Local energies of the spin-(½, 1) Ising chain with a field along x

Each cell n ∈ ℤ has spins aₙ and bₙ of lengths ½ and 1 (ħ = 1), and

H = Σₙ [−aᶻₙbᶻₙ − bᶻₙaᶻₙ₊₁ − 0.5 (aˣₙ + bˣₙ)].

Bound the ground-state energy per cell, e, by Barta's inequality with Jastrow functions.

Bounds are rounded outwards (lower ones down, upper ones and ⟨H⟩ up), but a fraction's decimal after ≈ is rounded to the nearest. Gaps come from the printed bounds.

No off-diagonal element in the z basis is positive. The ground state is then nonnegative, so for any ψ > 0, e is an average of the local energy Hψ/ψ per cell over configurations, and at least its minimum. For spins of length s and z component m, put ψ = φ Π √binomial(2s, s + m). A step from m to m ± 1 then contributes s ∓ m in place of a square root. A pattern lists the sites in the order a₁, b₁, a₂, … and repeats. In patterns, +, 0 and − are m = 1, 0 and −1.

For φ = 1 the local energy is −1.75 on ↑+, −0.75 on ↑0, 0.25 on ↑− and −1.25 on ↑+↑0, and a search of all patterns finds nothing lower than −1.75.

For φ = Πₙ u^((bᶻₙ)²), lowering aᶻₙ multiplies φ by 1; lowering bᶻₙ, by u^(−2bᶻₙ + 1) (with the values before the move).

pattern | local energy | at u = 7/3
↑+ | −1.25 − 0.5u⁻¹ | −1.4643
↑0 | −0.25 − 0.5u | −1.4167
↑− | 0.75 − 0.5u⁻¹ | 0.5357
↑+↑0 | −0.75 − 0.25(u⁻¹ + u) | −1.4405

Each piece of the local energy depends on at most two consecutive spins, so a configuration is a path through overlapping words, and the lowest is a cycle. The table shows a few, including the lowest from a search of them all, the pattern ↑+, so e ≥ −41/28 ≈ −1.4643.

For φ = Πₙ u^(2 (aᶻₙbᶻₙ + bᶻₙaᶻₙ₊₁)) v^((bᶻₙ)²), lowering aᶻₙ multiplies φ by u^(−2bᶻₙ₋₁ − 2bᶻₙ); lowering bᶻₙ, by u^(−2aᶻₙ − 2aᶻₙ₊₁) v^(−2bᶻₙ + 1).

pattern | local energy | at u = 3/2, v = 4/3
↑+ | −1 − 0.25u⁻⁴ − 0.5u⁻²v⁻¹ | −1.2160
↑0 | −0.25 − 0.25(u⁻²v + u²v) | −1.1481
↑− | 1 − 0.5u²v⁻¹ − 0.25u⁴ | −1.1094
↑+↑0 | −0.5 − 0.25(u⁻²v⁻¹ + u⁻²) − 0.125(u⁻²v + u²v) | −1.1435

With words of three spins, the search finds no cycle below the pattern ↑+, so e ≥ −197/162 ≈ −1.2160.

For φ = Πₙ u^(2 (aᶻₙbᶻₙ + bᶻₙaᶻₙ₊₁)) v^(2 aᶻₙaᶻₙ₊₁) w^((bᶻₙ)²) t^(bᶻₙbᶻₙ₊₁), lowering aᶻₙ multiplies φ by u^(−2bᶻₙ₋₁ − 2bᶻₙ) v^(−2aᶻₙ₋₁ − 2aᶻₙ₊₁); lowering bᶻₙ, by u^(−2aᶻₙ − 2aᶻₙ₊₁) w^(−2bᶻₙ + 1) t^(−bᶻₙ₋₁ − bᶻₙ₊₁).

pattern | local energy | at u = 16/11, v = 6/5, w = 14/11, t = 15/13
↑+ | −1 − 0.25u⁻⁴v⁻² − 0.5u⁻²w⁻¹t⁻² | −1.1783
↑0 | −0.25(u⁻²w + v⁻² + u²w) | −0.9972
↑− | 1 − 0.5u²w⁻¹t⁻² − 0.25u⁴v⁻² | −0.4014
↑+↑0 | −0.5 − 0.25(u⁻²v⁻² + u⁻²w⁻¹) − 0.125(u⁻²wt⁻² + u²wt²) | −1.179503
↑+↓+↑0 | −(1/6)u⁻² − (1/12)(u⁻²wt⁻² + u²wt² + u⁴v²) − (1/3)w⁻¹t⁻¹ | −1.1793

With words of five spins, the search finds no cycle below the pattern ↑+↑0, so e ≥ −1.1796.

A matrix-product state of bond dimension 8 gives e ≤ −1.15469. Each row below optimizes one factor for every product of z components of its type and of even degree. Distances count places in the order above. The factors printed above were simplified, so a row of the same type can do better. A gap is the distance to −1.15469 as a fraction of |e| ≈ 1.15469.

products | factors | e ≥ | gap | some lowest patterns | ⟨H⟩ in ψ | time
one site | 1 | −1.458 | 26% | ↑+, ↓0 | −0.603 | 0.01 s
pairs, distance ≤ 1 | 3 | −1.202 | 4.1% | ↑+, ↑−, ↓+ | −1.048 | 0.01 s
pairs, distance ≤ 2 | 5 | −1.179 | 2.1% | ↑+, ↑+↑0, ↑+↓+↑0 | −1.086 | 0.01 s
pairs, distance ≤ 3 | 7 | −1.177 | 1.9% | ↑+, ↓−, ↑+↑0 | −1.096 | 0.03 s
pairs, distance ≤ 4 | 9 | −1.174 | 1.7% | ↑+, ↓−, ↑+↑0 | −1.102 | 0.08 s
pairs, distance ≤ 5 | 11 | −1.173 | 1.6% | ↑+, ↓−, ↑+↑+↓+ | not computed | 0.3 s
degree ≤ 4, distance ≤ 2 | 9 | −1.1636 | 0.77% | ↑+, ↑0, ↓− | −1.104 | 0.02 s
degree ≤ 4, distance ≤ 3 | 19 | −1.1596 | 0.43% | ↑+, ↑0, ↓+ | −1.127 | 0.08 s

So local energies and that state give −1.1596 ≤ e ≤ −1.15469. The lower bound comes from the optimized factors of the row “degree ≤ 4, distance ≤ 3”, by a separate certificate that is not printed. For comparison, locally translation-invariant density matrices on five spins give e ≥ −1.1560 (0.1 s), a gap of 0.00131, which is 3.7 times narrower than the 0.00491 of local energies. Altogether, with those density matrices, −1.1560 ≤ e ≤ −1.15469.